Using the spin of an open shell in a 2-RDM bound: 6 electrons in 6 orbitals of BeN⁻ at 2.45 Å

BeN⁻, with its nuclei 2.45 Å apart along z. We keep 6 electrons in 6 localized ROHF/cc-pVDZ orbitals of the triplet, and freeze the other 6. Filled in the mean field: 1 = px(N), 2 = s(Be). Half filled: 3 = pz(N), 4 = py(N). Empty: 5 = py(Be), 6 = σ*(Be–N).

H = Σ h_pq E_pq + ½ Σ (pq|rs)(E_pq E_rs − δ_qr E_ps), where E_pq = a_p†a_q + b_p†b_q, and a and b annihilate up and down electrons. Our bounds are for this finite model, defined by these rounded integrals, with h_pq = h_qp, (pq|rs) = (qp|rs) = (rs|pq) and all others zero. All energies are in millihartree.
h11 = −2069, h22 = −1189, h33 = −2104, h44 = −2142, h55 = −1115, h66 = −1325, h23 = 182, h26 = −114, h36 = −248, h45 = 120
(11|11) = 578, (11|22) = 187, (11|33) = 523, (11|44) = 548, (11|55) = 206, (11|66) = 297, (22|22) = 334, (22|33) = 202, (22|44) = 184, (22|55) = 330, (22|66) = 312, (33|33) = 581, (33|44) = 548, (33|55) = 220, (33|66) = 323, (44|44) = 639, (44|55) = 207, (44|66) = 301, (55|55) = 362, (55|66) = 321, (66|66) = 372
(12|12) = 3, (13|13) = 28, (14|14) = 30, (15|15) = 1, (16|16) = 9, (23|23) = 15, (24|24) = 1, (25|25) = 69, (26|26) = 50, (34|34) = 30, (35|35) = 3, (36|36) = 62, (45|45) = 11, (46|46) = 9, (56|56) = 21
(11|23) = −48, (11|26) = 29, (11|36) = 105, (11|45) = −49, (22|23) = 15, (22|26) = −10, (22|36) = −41, (22|45) = 13, (33|23) = −54, (33|26) = 30, (33|36) = 116, (33|45) = −47, (44|23) = −51, (44|26) = 29, (44|36) = 115, (44|45) = −62, (55|23) = 6, (55|26) = 15, (55|36) = −35, (55|45) = 14, (66|23) = −15, (66|26) = 28, (66|36) = −10, (66|45) = −1
(12|13) = −4, (12|16) = 1, (13|16) = 7, (14|15) = −4, (23|26) = −20, (23|36) = −15, (23|45) = 6, (24|25) = 7, (24|34) = −4, (24|56) = 3, (25|34) = −3, (25|35) = 5, (25|46) = 4, (25|56) = 15, (26|36) = −1, (26|45) = 1, (34|35) = −3, (34|46) = 8, (34|56) = −5, (35|46) = −2, (35|56) = −5, (36|45) = −22, (46|56) = 2

How cheaply can we narrow the window on the energy E of the lowest triplet, and how much comes from its spin alone? The variational 2-RDM (two-electron reduced density matrix) lower bound, or bootstrap, is a semidefinite program. Its unknowns are the one- and two-body moments (expectation values), and it minimizes ⟨H⟩ under conditions that the true state meets. The moments that it finds, the minimizer, need not be those of any state. They can be taken real, and averaged over spin rotations and the changes of orbitals' signs that leave H unchanged. For an open shell, averaging over rotations makes the program smaller but the bound weaker. We start with the sum rules ⟨N⟩ = 6, ⟨E_pq N⟩ = 6⟨E_pq⟩ and ⟨S²⟩ = 2, and with ⟨O†O⟩ ≥ 0 for every O that removes two electrons (the P condition), adds two (Q) or moves one (G). Our plan from the start is to take the state with Sz = S in place of the average over rotations. In the first step we compare that with some cheap conditions, and then we set a target for the gap. At each later step we try further conditions, going on to larger ones, up to a limit, if none gains much. We shortlist them by their results, and from that list keep the cheapest that meets the target, or else the cheapest that gains at least half as much as the best.

For orbital 1, say, α1 = a1†a1, β1 = b1†b1, α1′ = 1 − α1, n1 = E11, m1 = 2 − n1, q1 = n1 − 1, S1 is its spin, and z1 and s1 project on zero and single occupation. A configuration lists the number of electrons in each orbital. The upper bound comes from a truncated configuration-interaction (CI) trial state, here CI in the configurations 122100, 102120, 121101, 120102, 102102, 111120, 121011, 102210, 101121, 100122, 112101 and 120210, at −5793.27. Its main configurations, with their weights rounded down, are 122100 92.3%, 102120 3.5%, 121101 2.2%, 120102 0.88%, 102102 0.37%, 111120 0.15%. We build several such states with the help of full CI, which is affordable here, and pick one with a small error. Full CI also guides the search, by showing how much is left to gain. Numbers are computed in floating point unless they are called proved. Proved bounds are rounded outwards. Unproved energies and gains can be off by 1 in their last digit, as we round them so that they add up. Working uses the printed numbers, an expectation value given without working uses the unrounded moments, and a 0 may be a small number rounded.

Step 1. P, Q and G give −5814.07, which leaves a gap of 20.80. We show a few of the moments, rounded, in units of 10⁻³. We mostly pick ones that differ a lot from the trial state's, or that a test below depends on.
moment | meaning | trial state | minimizer
m3 | holes in pz(N) | 45 | 350
q4 | excess electrons in py(N) | 0 | 226
z2 | s(Be) empty | 42 | 74
S1·S2 | spin correlation of px(N) and s(Be) | 0 | 45
S1·S3 | spin correlation of px(N) and pz(N) | 6 | 83
S3·S6 | spin correlation of pz(N) and σ*(Be–N) | −11 | −46
E63 | an electron from pz(N) to σ*(Be–N) | −159 | −141
Against the trial state, the minimizer changes the terms of H that move no electrons by +41.7. Among the others, it saves most on moving an electron from pz(N) to σ*(Be–N) (−21.7), then an electron from py(N) to py(Be) (−15.7), then a pair from s(Be) to σ*(Be–N) (−7.8).

In this step we search separately for inequalities that involve the total spin, and reserve up to two numbered tests for them, even if other kinds of test promise more. To find the other numbered tests, we scan thousands of simple inequalities at the minimizer, and pick a few that it breaks, favouring short ones with a large estimated gain.

(1) Let T = S3 + S6, the spin of pz(N) and σ*(Be–N), and R = S − T. They must couple to spin 1, so T·S = ½(S² + T² − R²) is 0 if T² = 0, and otherwise has these ranges: T² = ¾, −½ to 1; T² = 2, −1 to 2. So 4 T² − 3 T·S ≥ 0.
⟨T²⟩ = ⟨¾ s3 + ¾ s6 + 2 S3·S6⟩ = ¾(308) + ¾(37) + 2(−46) ≈ 167
⟨T·R⟩ = ⟨S1·S3 + S2·S3 + S3·S4 + S3·S5 + S1·S6 + S2·S6 + S4·S6 + S5·S6⟩ = 83 + 8 + 23 + (−3) + (−3) + 5 + (−20) + 4 = 97
With T·S = T² + T·R, ⟨4 T² − 3 T·S⟩ = ⟨T² − 3 T·R⟩ = 167 − 3(97) = −124, which is impossible. The trial state gives 43. Mixing in 124/167 ≈ 74% of the trial state would repair it, so alone it can close at most that much of the gap.

(2) While s(Be) holds one electron, the other orbitals have spin ½ or 3/2, to make 1 in all. Then S2·S = ½(S² + S2² − (S − S2)²) is 1 or −½. So S2·S ≤ s2.
⟨S2·S⟩ = ⟨¾ s2 + S1·S2 + S2·S3 + S2·S4 + S2·S5 + S2·S6⟩ = ¾(48) + 45 + 8 + (−2) + 14 + 5 = 106
⟨s2 − S2·S⟩ = 48 − 106 = −58, which is impossible. The trial state gives 1.4.

(3) The spin of px(N) can couple to s(Be) only while that holds one electron, and S1·S2 is −¾ in a singlet and ¼ in a triplet. So S1·S2 ≤ ¼ s2.
⟨¼ s2 − S1·S2⟩ = ¼(48) − 45 = −33, which is impossible. The trial state gives 0.3.

Erdahl's T1 condition is ⟨O†O + OO†⟩ ≥ 0 for any sum O of products of three annihilators. The three-body terms cancel. T2 is like T1, but for products of a creator followed by two annihilators. T2′ extends T2 by letting each of its two squares add its own single annihilators, on any of the same orbitals, to O. Braces limit O to some orbitals. Three sets in braces give the orbitals for each of O's three factors. Doublet or quartet limits O to that spin. We can ask that a few orbitals have a positive reduced density matrix, with only the electron numbers and spins that the other orbitals can complete. Its higher moments are new unknowns, shared with any other condition on those orbitals.
A condition's cost is its number of Lagrange multipliers: one for an equation or inequality, and r(r + 1)/2 for each spin block with r rows, which makes 2034 for P, Q and G. Its least eigenvalue is that of its matrix at the current minimizer, in the moments' units, with a row for each distinct product of operators. Its gain is the rise in the bound when we add it and solve again. A density matrix has a row for each allowed state. Higher moments are chosen to make the least eigenvalue as large as possible, even where kept conditions share them.
Instead of averaging over rotations, we can take the member |ψ⟩ of the multiplet with Sz = S. Its up and down moments are then separate unknowns, the sum rules say that N↑ − 4, N↓ − 2 and S₊ = Σ a_p†b_p annihilate it, and each block has one change in Sz instead of one spin.
To search for good orbitals for a type of condition, we estimate the gains of many choices, solve with up to three of the most promising, and list the best. Other candidates may just take the orbitals of a numbered test. In all we solve with 15 conditions, and list 10.
condition | cost | least eigenvalue | gain
(3) alone | 1 | – | 0.35
(1) alone | 1 | – | 0.20
(2) alone | 1 | – | 0.57
(2) for every choice of orbitals | 6 | – | 0.68
(3) for every choice of orbitals | 30 | – | 0.42
doublet T1 on {2}{3,5}{2,4,5,6} | 91 | −28 | 4.56
density matrix of {2,3,6} | 103 | −3.2 | 4.82
T2′ on {4,6}†{6}{3,4} | 115 | −17 | 0.96
T2 on {2,3,6} | 423 | −31 | 2.09
P, Q and G for Sz = S | 5772 | – | 10.13
Taking Sz = S gains most in this table, but we put a low cap on the others' cost. Adding all of T1 instead would gain 11.42 at a cost of 2695. As planned, we take Sz = S from now on, and the gap falls to 10.67. We set a target of 1.5.

Step 2. The unit is now 10⁻⁴.
moment | meaning | trial state | minimizer
m3 | holes in pz(N) | 447 | 2142
m2n6 | holes in s(Be) times electrons in σ*(Be–N) | 185 | 1221
α3 − β3 | spin density of pz(N) | 190 | 1502
α4 − β4 | spin density of py(N) | 9937 | 8533
E63 | an electron from pz(N) to σ*(Be–N) | −1593 | −1384

The negative eigenvalues of the whole T1 matrix, over spin orbitals, add up to −3262 in those units, with most weight on products of the orbitals 256 (20%), 236 (8%), 226 (6%) and 245 (6%). Those of T2 add up to −11524, led by 6†36 (5%), 2†26 (4%), 3†25 (4%) and 5†36 (4%).

Spin-resolved P, Q and G count only the part of O|ψ⟩ whose spin equals its Sz = M ≥ 0. With O′ = [S₊, O] and O″ = [S₊, O′], its squared norm is ⟨O†O⟩ − ⟨O′†O′⟩/(2M + 2) + ⟨O″†O″⟩/(2(2M + 2)(2M + 3)).
(4) O = b2a6 leads to M = 1, and has O′ = b6b2 and O″ = 0.
⟨O†O⟩ = ⟨α6 − β2′α6⟩ = 466 − 442 = 24
⟨O′†O′⟩ = ⟨β6 − β2′β6⟩ = 547 − 279 = 268
So the part with that spin has a squared norm proportional to 4⟨O†O⟩ − ⟨O′†O′⟩ = 4(24) − 268 = −172, which is impossible. The trial state gives 332. So alone it can close at most 172/504 ≈ 34% of the gap.

(5) X = β5 + β6 − α2′ takes integer values, so X(X − 1) ≥ 0.
⟨½X(X − 1)⟩ = ⟨α2′ − α2′β5 − α2′β6 + β5β6⟩ = 622 − 495 − 214 + 29 = −58, which is impossible. The trial state gives 10.4.

We solve with 12 conditions, and list 9.
condition | cost | least eigenvalue | gain
(4) alone | 1 | – | 0.06
density matrix of {2,5} | 26 | – | 0.27
(5) for every choice of orbitals | 60 | – | 0.08
T1 on {2}{2,6}{4,5} | 78 | −170 | 1.82
T2′ on {2,5} | 216 | −60 | 0.13
T2 on {2,6}†{6}{2,3,6} | 230 | −87 | 0.42
spin-resolved Q | 906 | −9.5 | 0.06
spin-resolved P | 906 | −81 | 0.17
spin-resolved G | 3960 | −136 | 0.89
We keep T1 on {2}{2,6}{4,5}, and the gap falls to 8.85.

Step 3.
moment | meaning | trial state | minimizer
m3 | holes in pz(N) | 447 | 1850
m2n5 | holes in s(Be) times electrons in py(Be) | 1521 | 2055
α3 − β3 | spin density of pz(N) | 190 | 1218
α4 − β4 | spin density of py(N) | 9937 | 8645
E63 | an electron from pz(N) to σ*(Be–N) | −1593 | −1471

The negative eigenvalues of T1 add up to −2749, led by 256 (13%), 236 (10%), 235 (7%) and 226 (6%). Those of T2 add up to −9944, led by 5†36 (5%), 6†36 (5%), 3†25 (4%) and 2†26 (4%).

(6) This tests the amplitude for moving an electron from pz(N) to σ*(Be–N) with the T1 operators u = b2a5a6, v = a2b3a5, w = a2b2a5 and x = b3a5a6, writing (u,v) for ⟨u†v + vu†⟩.
(u,u) = ⟨β2α5α6 + β2′α5′α6′⟩ = ⟨β2′ − β2′α5 − β2′α6 + α5α6⟩ = 907 − 624 − 402 + 190 = 71
(v,v) = ⟨α2β3α5 + α2′β3′α5′⟩ = ⟨α5 + α2′β3′ − α2′α5 − β3′α5⟩ = 711 + 114 − 506 − 146 = 173
(w,w) = ⟨α2β2α5 + α2′β2′α5′⟩ = ⟨α5 + α2′β2′ − α2′α5 − β2′α5⟩ = 711 + 527 − 506 − 624 = 108
(x,x) = ⟨β3α5α6 + β3′α5′α6′⟩ = ⟨β3′ − β3′α5 − β3′α6 + α5α6⟩ = 1534 − 146 − 341 + 190 = 1237
(u,v) = ⟨a6†b2†b3a2⟩ = 154
(u,w) = ⟨−a6†a2β2′ + a6†a2α5⟩ = −(−53) + 10 = 63
(u,x) = ⟨−b3†b2 + b3†b2α5 + b3†b2α6⟩ = −(−388) + (−74) + 4 = 318
(v,w) = ⟨−b3†b2α2′ + b3†b2α5⟩ = −(−7) + (−74) = −67
(v,x) = ⟨−a6†a2β3′ + a6†a2α5⟩ = −(−73) + 10 = 83
(w,x) = ⟨a6†b3†b2a2⟩ = 35
For O = 5u − 3v − 2w − x, (O,O) = 25(71) + 9(173) + 4(108) + 1237 − 30(154) − 20(63) − 10(318) + 12(−67) + 6(83) + 4(35) = −4225, which is impossible. The trial state gives 337.

We solve with 18 conditions, and list 11.
condition | cost | least eigenvalue | gain
(6) alone | 1 | – | 0.37
density matrix of {1,2} | 26 | – | 0.00
T2 on {2}†{2}{2,3,6} | 62 | −64 | 0.04
T2 on {1,6} | 116 | −6.1 | 0.00
T1 on {5}{2,6}{2,3,6} | 144 | −170 | 1.32
T2′ on {1,6} | 216 | −6.1 | 0.00
T1 on {2,3,5,6} | 620 | −170 | 2.65
T2 on {2,6}†{2,3,6}{2,3,6} | 642 | −176 | 0.72
spin-resolved P | 906 | −89 | 0.15
spin-resolved Q | 906 | −18 | 0.06
spin-resolved G | 3960 | −124 | 0.70
We keep T1 on {2,3,5,6}, and the gap falls to 6.20.

Step 4.
moment | meaning | trial state | minimizer
m3 | holes in pz(N) | 447 | 1372
m3n6 | holes in pz(N) times electrons in σ*(Be–N) | 612 | 1096
α3 − β3 | spin density of pz(N) | 190 | 795
α4 − β4 | spin density of py(N) | 9937 | 9084
E63 | an electron from pz(N) to σ*(Be–N) | −1593 | −1513
Against the trial state, the minimizer changes the terms of H that move no electrons by +12.7. Among the others, it saves most on moving an electron from pz(N) to σ*(Be–N) (−5.7), then an electron from py(N) to py(Be) (−4.1), then two electrons from pz(N) and py(N) to py(Be) and σ*(Be–N) (−2.8).

The negative eigenvalues of T1 add up to −1382, led by 256 (9%), 245 (7%), 334 (6%) and 336 (6%). Those of T2 add up to −4977, led by 6†36 (6%), 3†25 (4%), 5†45 (3%) and 5†36 (3%).

(7) This tests the amplitude for moving a pair from s(Be) to py(Be) with the T1 operators u = a3b3a6, v = a2b2a6, w = a5b5a6 and x = b4a5a6.
(u,u) = ⟨α3β3α6 + α3′β3′α6′⟩ = ⟨α6 + α3′β3′ − α3′α6 − β3′α6⟩ = 37
(v,v) = ⟨α2β2α6 + α2′β2′α6′⟩ = ⟨α6 + α2′β2′ − α2′α6 − β2′α6⟩ = 426
(w,w) = ⟨α5β5α6 + α5′β5′α6′⟩ = ⟨1 − α5 − β5 − α6 + α5β5 + α5α6 + β5α6⟩ = 8987
(x,x) = ⟨β4α5α6 + β4′α5′α6′⟩ = ⟨1 − β4 − α5 − α6 + β4α5 + β4α6 + α5α6⟩ = 8756
(u,v) = ⟨a3†b3†b2a2⟩ = 53
(u,w) = ⟨a5†b5†b3a3⟩ = −84
(u,x) = ⟨−a5†b4†b3a3⟩ = −618
(v,w) = ⟨a5†b5†b2a2⟩ = −1827
(v,x) = ⟨−a5†b4†b2a2⟩ = 502
(w,x) = ⟨b5†b4 − b5†b4α5 − b5†b4α6⟩ = 247
For O = 12u − 10v − 2w + x, (O,O) = 144(37) + 100(426) + 4(8987) + 8756 − 240(53) − 48(−84) + 24(−618) + 40(−1827) − 20(502) − 4(247) = −14996, which is impossible. The trial state gives 8858. So alone it can close at most 14996/23854 ≈ 63% of the gap.

A triangle inequality says that the probabilities of an occupation pattern on three spin orbitals and of its opposite have a nonnegative sum.
We solve with 20 conditions, and list 12. From a long list like this one we also drop some at random, but never the best of all.
condition | cost | least eigenvalue | gain
(7) alone | 1 | – | 0.23
T2 on {1,2} | 116 | 42 | 0.00
T1 on {5}{2,6}{2,3,6} | 144 | 0 | 0.00
density matrix of {2,3,6} | 205 | – | 1.41
T1 on {3,4,5,6} | 620 | −84 | 0.27
T1 on {4,5}{2,3,6}{2,3,6} | 642 | −100 | 1.16
all triangle inequalities | 880 | −12 | 0.00
spin-resolved P | 906 | −53 | 0.06
spin-resolved Q | 906 | −6.7 | 0.04
T2 on {2,3,6} | 1422 | −43 | 0.21
T1 on {2,3,5}{2,4,6}{3,4,5,6} | 2272 | −113 | 2.09
spin-resolved G | 3960 | −43 | 0.39
The last addition has cut the gain of T1 on {5}{2,6}{2,3,6} from 1.32 to 0.00. We keep the density matrix of {2,3,6}, and the gap falls to 4.79.

Step 5.
moment | meaning | trial state | minimizer
m3 | holes in pz(N) | 447 | 1467
m3q4 | holes in pz(N) times excess electrons in py(N) | −9 | 755
α3 − β3 | spin density of pz(N) | 190 | 950
α4 − β4 | spin density of py(N) | 9937 | 8976
E63 | an electron from pz(N) to σ*(Be–N) | −1593 | −1440

The negative eigenvalues of T1 add up to −1201, led by 256 (11%), 235 (7%), 245 (7%) and 334 (6%). Those of T2 add up to −3666, led by 4†25 (4%), 6†36 (4%), 5†45 (4%) and 5†35 (3%).

(8) This tests the amplitude for moving an electron from py(N) to py(Be) with the T1 operators u = b3a4b4, v = b3a4b5, w = b2a4b4 and x = b4a5b6.
(u,u) = ⟨β3α4β4 + β3′α4′β4′⟩ = ⟨β3′ − β3′α4 − β3′β4 + α4β4⟩ = 35
(v,v) = ⟨β3α4β5 + β3′α4′β5′⟩ = ⟨β3′ − β3′α4 − β3′β5 + α4β5⟩ = 473
(w,w) = ⟨β2α4β4 + β2′α4′β4′⟩ = ⟨β2′ − β2′α4 − β2′β4 + α4β4⟩ = 604
(x,x) = ⟨β4α5β6 + β4′α5′β6′⟩ = ⟨1 − β4 − α5 − β6 + β4α5 + β4β6 + α5β6⟩ = 8435
(u,v) = ⟨−b5†b4β3′ + b5†b4α4⟩ = 161
(u,w) = ⟨−b3†b2 + b3†b2α4 + b3†b2β4⟩ = −144
(u,x) = ⟨−a5†b6†b3a4⟩ = −596
(v,w) = ⟨b3†b5†b4b2⟩ = −127
(v,x) = 0
(w,x) = ⟨−a5†b6†b2a4⟩ = 6
For O = 15u − 4v + 2w + x, (O,O) = 225(35) + 16(473) + 4(604) + 8435 − 120(161) + 60(−144) + 30(−596) − 16(−127) − 8(0) + 4(6) = −17490, which is impossible. The trial state gives 4231. So alone it can close at most 17490/21721 ≈ 81% of the gap.

We solve with 12 conditions, and list 9.
condition | cost | least eigenvalue | gain
(8) alone | 1 | – | 0.15
(8) with any coefficients | 10 | −72 | 0.15
density matrix of {3,4,6} | 205 | – | 0.30
T2 on {2,5}†{4}{2,4,5,6} | 462 | −54 | 0.05
all triangle inequalities | 880 | −19 | 0.02
spin-resolved P | 906 | −15 | 0.02
spin-resolved Q | 906 | −5.6 | 0.03
T1 on {2,3,6}{4,5,6}{2,3,4,5} | 2272 | −99 | 1.57
spin-resolved G | 3960 | −47 | 0.41
We keep T1 on {2,3,6}{4,5,6}{2,3,4,5}, and the gap falls to 3.22.

Step 6.
moment | meaning | trial state | minimizer
m3 | holes in pz(N) | 447 | 1143
q1m3 | excess electrons in px(N) times holes in pz(N) | 0 | 209
α3 − β3 | spin density of pz(N) | 190 | 668
α4 − β4 | spin density of py(N) | 9937 | 9428
E63 | an electron from pz(N) to σ*(Be–N) | −1593 | −1548

The negative eigenvalues of T1 add up to −276, led by 113 (11%), 133 (9%), 114 (9%) and 445 (8%). Those of T2 add up to −984, led by 6†36 (7%), 3†36 (3%), 5†56 (3%) and 5†45 (3%).

(9) X = α1 + β1 − β3′ takes integer values, so X(X − 1) ≥ 0.
⟨½X(X − 1)⟩ = ⟨β3′ + α1β1 − α1β3′ − β1β3′⟩ = 905 + 149 − 876 − 197 = −19, which is impossible. The trial state gives 0.

We solve with 16 conditions, and list 12.
condition | cost | least eigenvalue | gain
(9) alone | 1 | – | 0.04
T1 on {1,3}{1,4}{1,4,5} | 326 | −28 | 0.19
all triangle inequalities | 880 | −18 | 0.07
spin-resolved P | 906 | −0.19 | 0.00
spin-resolved Q | 906 | −1.6 | 0.01
T2′ on {1,4,5} | 1896 | −20 | 0.02
T1 on {1,3,4}{1,3,4}{2,3,4,5,6} | 2180 | −31 | 0.28
spin-resolved G | 3960 | −17 | 0.32
all of T1 | 8610 | −35 | 0.68
T2′ on {2,3,5,6} | 9912 | −23 | 0.49
T2′ on {2,3,5,6}†{3,6}{2,3,4,5,6} | 11318 | −46 | 1.34
T2 on {2,3,4,5,6}†{3,6}{2,3,4,5,6} | 14600 | −62 | 1.37
The last addition has raised the gain of all triangle inequalities from 0.02 to 0.07. We keep T2′ on {2,3,5,6}†{3,6}{2,3,4,5,6}, and the gap falls to 1.88.

We stop here, at our limit of six steps.

The bound falls short of the target. All three spin-resolved conditions, in place of our additions, would leave 9.70. Leaving out each addition in turn would lose 0.00, 0.01, 0.20, 0.87 and 1.34. For comparison, P, Q and G for Sz = S would leave 3.31 with all of T1 at a cost of 8610, or 0.62 with all of T2′ at a cost of 109632.

For the conditions that we kept, the Lagrange multipliers write H as a constant plus terms with nonnegative expectation values (a sum-of-squares certificate, too long to print). Rounding them and the trial state, checking in exact arithmetic and rounding the result outwards proves −5795.15 ≤ E ≤ −5793.26.
Evaluating the certificate in the trial state shows where the remaining gap is, rounded so as to add up: 0.05 in P, 0.23 in Q, 0.48 in G, 0.01 in T1 on {2,3,5,6}, 0.07 in the density matrix of {2,3,6}, 0.33 in T1 on {2,3,6}{4,5,6}{2,3,4,5} and 0.71 in T2′ on {2,3,5,6}†{3,6}{2,3,4,5,6}. The other condition has under 0.01. Full CI gives −5793.72, so 0.45 of the gap is the trial state's own error.